Stability against breakup of a biexciton on an ionized donor with hole mass 50 and electron mass 1

Five point charges move in continuous three-dimensional space, with H = Σ pᵢ²/2mᵢ + Σᵢ<ⱼ qᵢqⱼ/rᵢⱼ and ħ = 1. Particles 1 to 5 have charges +1, +1, +1, −1, −1 and masses ∞, 50, 50, 1, 1. E is the bottom of the spectrum, with identical particles symmetric in space. Labels such as 14 name groups of particles. Is there a bound state, and by how much?

All bounds are rounded outwards (lower ones down, upper ones up), with T and the required −V rounded up. Percentages come from the printed numbers and, except the first trial function's, are rounded down.

By the HVZ theorem the continuum starts at the lowest breakup into two fragments. A trial energy proves binding only against lower bounds on those. A fragment with no attraction counts as 0, and a pair with attraction −g/r and ν = 1/mᵢ + 1/mⱼ has −g²/(2ν). Triples are bounded below by a verified local energy (Barta) or by their pairs, and quadruples by a splitting into triples or by H₂'s clamped-nuclei curve. Upper bounds come from Gaussians or from their own breakups. Rounded outwards:
14, 15: g = 1, ν = 1, energy −0.5
24, 25, 34, 35: g = 1, ν = 1.02, energy [−0.49020, −0.49019]
124, 125, 134, 135: [−0.57779, −0.57655], at least 15% below its pair 14
145: [−0.53050, −0.52774], at least 5.5% below its pair 14
234, 235: [−0.56508, −0.56374], at least 15% below its pair 24
245, 345: [−0.52023, −0.51679], at least 5.4% below its pair 24
1234, 1235: [−0.99222, −0.57655]
1245, 1345: [−1.13380, −1.12431]
2345: [−1.11810, −1.09976]

The breakups, up to symmetry, are:
fragments | their charges | energy
1245 + 3 | 0, +1 | [−1.13380, −1.12431]
2345 + 1 | 0, +1 | [−1.11810, −1.09976]
124 + 35 | +1, 0 | [−1.06799, −1.06674]
234 + 15 | +1, 0 | [−1.06508, −1.06374]
1234 + 5 | +2, −1 | [−0.99222, −0.57655]
145 + 23 | −1, +2 | [−0.53050, −0.52774]
245 + 13 | −1, +2 | [−0.52023, −0.51679]
123 + 45 | +3, −2 | 0
The lowest is 1245 + 3.

A first trial function is exp(−Σ aᵢⱼrᵢⱼ²), with a₁₄ = a₁₅ = 0.0019, a₂₄ = a₂₅ = a₃₄ = a₃₅ = 0.12 and the rest zero. Its kinetic energy is (3/2)Σaν ≈ (3/2)(2 × 0.0019 × 1 + 4 × 0.12 × 1.02) ≈ 0.740. Each ⟨1/r⟩ is √(8/(πΩ)), where Ω is the pair's resistance in a network of conductances aᵢⱼ: Ω₁₂ = Ω₁₃ = 267.3, Ω₁₄ = Ω₁₅ = 265.2, Ω₂₃ = 8.333, Ω₂₄ = Ω₂₅ = Ω₃₄ = Ω₃₅ = 6.234, Ω₄₅ = 8.268. The potential energy is 2 × 0.09760 − 2 × 0.09799 + 0.5528 − 4 × 0.6391 + 0.5550 ≈ −1.449. The total, about −0.709, is 37% short of −1.13380.

Sums of such Gaussians, symmetrized and with every aᵢⱼ locally optimized as a random search adds terms, under a growing cap on their widths, give in ball arithmetic the upper bounds U. Margins are relative, and rounded down.
Gaussians | U | margin below −1.13380 | below −1.12431 (no proof) | seconds
1 | −0.896 | −21.0% | −20.4% | 0.05
4 | −1.103 | −2.72% | −1.90% | 0.2
12 | −1.190 | 4.95% | 5.84% | 0.8
35 | −1.22853 | 8.35% | 9.26% | 1.8
100 | −1.24278 | 9.61% | 10.5% | 6.4
300 | −1.24637 | 9.92% | 10.8% | 39

U first passes −1.13380 with 12 Gaussians. The system is bound, by at least 0.112. A separate splitting of H into triples gives E ≥ −2.3042, so the binding energy is at most 1.18.

In the last trial state (⟨1/r⟩ is rounded so as to raise the energy, and ⟨r⟩ is uncertified):
pairs | qᵢqⱼ | ⟨1/r⟩ | ⟨r⟩ | ⟨r⟩ of the pair alone
12, 13 | +1 | 0.54324 | 1.95 | –
14, 15 | −1 | 0.80670 | 1.74 | 1.50
23 | +1 | 0.50280 | 2.16 | –
24, 25, 34, 35 | −1 | 0.75762 | 1.85 | 1.53
45 | +1 | 0.56170 | 2.24 | –
Its potential energy is thus V ≤ −2.4929, and its kinetic energy is found to be T ≤ 1.1449/m₂ + 1.1449/m₃ + 0.60040/m₄ + 0.60040/m₅. For other masses the same state, best dilated, gives E ≤ −V²/(4T). That proves binding if it's below each breakup whose fragments don't have opposite charges, since a 1/r tail binds any that do. For a fragment of three or more, lighter particles keep the lower bound, and ones f times as heavy at worst multiply it by f. For example:
change | T | E ≤ | those breakups ≥ | verdict
m₂ × 0.8 | 1.2524 | −1.2405 | −1.1338 (1245 + 3) | bound
m₂ × 1.25 | 1.2421 | −1.2508 | −1.4173 (1245 + 3) | undecided
m₄ × 0.8 | 1.3967 | −1.1123 | −1.1338 (1245 + 3) | undecided
m₄ × 1.25 | 1.1266 | −1.3790 | −1.4173 (1245 + 3) | undecided
m₂ and m₃ × 0.8 | 1.2581 | −1.2349 | −1.1338 (1245 + 3) | bound
m₂ and m₃ × 1.25 | 1.2375 | −1.2554 | −1.4173 (1245 + 3) | undecided
m₄ and m₅ × 0.8 | 1.5468 | −1.0044 | −1.1338 (1245 + 3) | undecided
m₄ and m₅ × 1.25 | 1.0065 | −1.5436 | −1.4173 (1245 + 3) | bound
At the original masses it's enough that −V ≥ 2.3778 > √(4 × 1.2466 × 1.13380). The repulsions add up to at most 2.151 and can only raise thresholds, so they could all be 5.3% stronger.